Band bottom of a body-centred tetragonal array of quantum dots with space group I4/m

A particle in the infinite continuum has H = −∇²/(4π²) + V. The cell is spanned by perpendicular vectors of lengths 1, 1 and 1.5, with the extra translation (1/2, 1/2, 1/2). With centres in fractional coordinates, V = −3 in balls of radius 0.13 centred at (0.2, 3/4, 0), (1/4, 0.2, 0), (1/4, 0.3, 1/2) and (0.3, 3/4, 1/2); and V = 0 elsewhere. Bound its least energy E₀.

Bounds are rounded outwards (lower ones down, upper ones up), and each term in a sum's upper bound is rounded up. Percentage widths come from the printed numbers.

The balls fill f = 8×(4π/3)×0.13³/1.5 ≈ 0.04908145 of the cell. So ⟨V⟩ ≈ −0.147244, its variance is σ² ≈ 0.42005, and −3 ≤ E₀ ≤ −0.1472. Wave vectors are listed in the reciprocal basis, so exp(2πi G·r) is periodic for integers G = (h, j, l) with h + j + l even, and |G|² = h² + j² + (4/9)l². The ground state is periodic, and every wave but the constant has kinetic energy t = |G|² ≥ 13/9. Temple's bound fails, since 13/9 − 3 doesn't exceed ⟨V⟩. Capping all those t at 13/9 lowers H to 13/9 + V minus 13/9 times the projector on the constant. So E is a lower bound if 13/9 + V − E is positive, with harmonic mean at least 13/9. At E = −1.6821 that mean is 1/(0.04908145/(13/9 − 1.3179) + 0.95091855/(13/9 + 1.6821)) ≈ 1.44508.

The Fourier coefficients are V(G) = V f F S, where F = 3(sin x − x cos x)/x³ at x = 2π|G| × radius, and S is the mean of exp(−2πi G·r) over the centres. Let w sum |V(G)|² over a set of equivalent G, so that by Parseval the w total σ². Among the first shells, it vanishes for (1, 1, 0) and (1, 1, 2). Off the constant, H ≥ t − 3, so by the Schur complement any E below −14/9 with Σ w/(t − 3 − E) ≤ ⟨V⟩ − E is a lower bound. Try E = −1.5584, with F and w calculated from unrounded values:

G | count | t | x | F | S | w | w/(t − 1.4416) ≤
(1, 0, 1) | 8 | 13/9 | 0.98 | 0.907 | 0.155 | 0.00340548 | 1.19724
(0, 0, 2) | 2 | 16/9 | 1.09 | 0.886 | 1 | 0.034062 | 0.10133
(2, 0, 0) | 4 | 4 | 1.63 | 0.757 | −0.905 | 0.04070 | 0.01591
(1, 0, 3) | 8 | 5 | 1.83 | 0.704 | 0.155 | 0.00205 | 0.00058
(2, 1, 1) | 8 | 49/9 | 1.91 | 0.681 | 0.139 | 0.001562 | 0.00040
(1, 2, 1) | 8 | 49/9 | 1.91 | 0.681 | −0.448 | 0.01617 | 0.00404

The remaining 0.3221, or 77% of σ², has t ≥ 52/9 and adds at most 0.07429. The total, 1.39379, is under ⟨V⟩ − E ≥ 1.41115, so E₀ ≥ −1.5584, which beats −1.6821.

In real space, cut out a ball of radius 0.226 around each dot, with a free (Neumann) wall, which can only lower the energy. These don't overlap, and H ≥ 0 between them. At E = −0.6955 the radial solution sin(qr)/r has q ≈ 9.538, no node, and u′/u ≈ −4.416 at r = 0.13. The outer solution, with decay rate 5.240 and no slope at the wall, has the lower value −4.417 there. Joined, they make a positive u with Hu ≥ Eu, so E₀ ≥ −0.6955, which is better than −1.5584.

Now keep all waves below t = Λ, and write [g] for a function's matrix in them. Schur's bound subtracts ([V²] − [V]²)/(Λ − 3 − E) from [V]. Capping the kinetic energy at Λ replaces [V] by [1/(Λ + V − E)]⁻¹ − Λ + E, since a positive g is at least [1/g]⁻¹. Either way, E is a lower bound if t plus that matrix has no eigenvalue below E.

waves | Λ | Ritz (upper) | Schur | capped | width/(⟨V⟩ − E₀) | time
1 | 13/9 | −0.14 | −1.81 | −1.69 | 1589% | 3 ms
15 | 34/9 | −0.17 | −0.62 | −0.53 | 369% | 3 ms
59 | 64/9 | −0.208 | −0.338 | −0.307 | 101% | 7 ms
153 | 121/9 | −0.234 | −0.269 | −0.263 | 30% | 25 ms
379 | 229/9 | −0.2442 | −0.2529 | −0.2524 | 8.4% | 0.2 s
975 | 421/9 | −0.2448 | −0.2489 | −0.2488 | 4.1% | 2.1 s

So −0.2488 ≤ E₀ ≤ −0.2448. The table's percentages take ⟨V⟩ − E₀ as 0.097556. From 153 waves on, the width falls about as Λ^−1.6. The Ritz state has kinetic energy 0.15, and 13% of its weight in the balls, which fill 4.9%.

Second-order perturbation theory has Σw/t ≈ 0.00236 + 0.01916 + 0.01018 + 0.00041 + 0.00029 + 0.00297, plus at most 0.05575. Its energy, in [−0.2384, −0.1826], is provably too high.

At other strengths:

V scaled by | ⟨V⟩ | capped, one wave | E₀ from 379 waves
−1 | 0.1472 | 0.0483 | [0.1013, 0.1035]
0.25 | −0.0368 | −0.0696 | [−0.04135, −0.04106]
1 | −0.1472 | −1.6821 | [−0.2524, −0.2442]
4 | −0.5890 | −10.6356 | [−4.85, −4.44]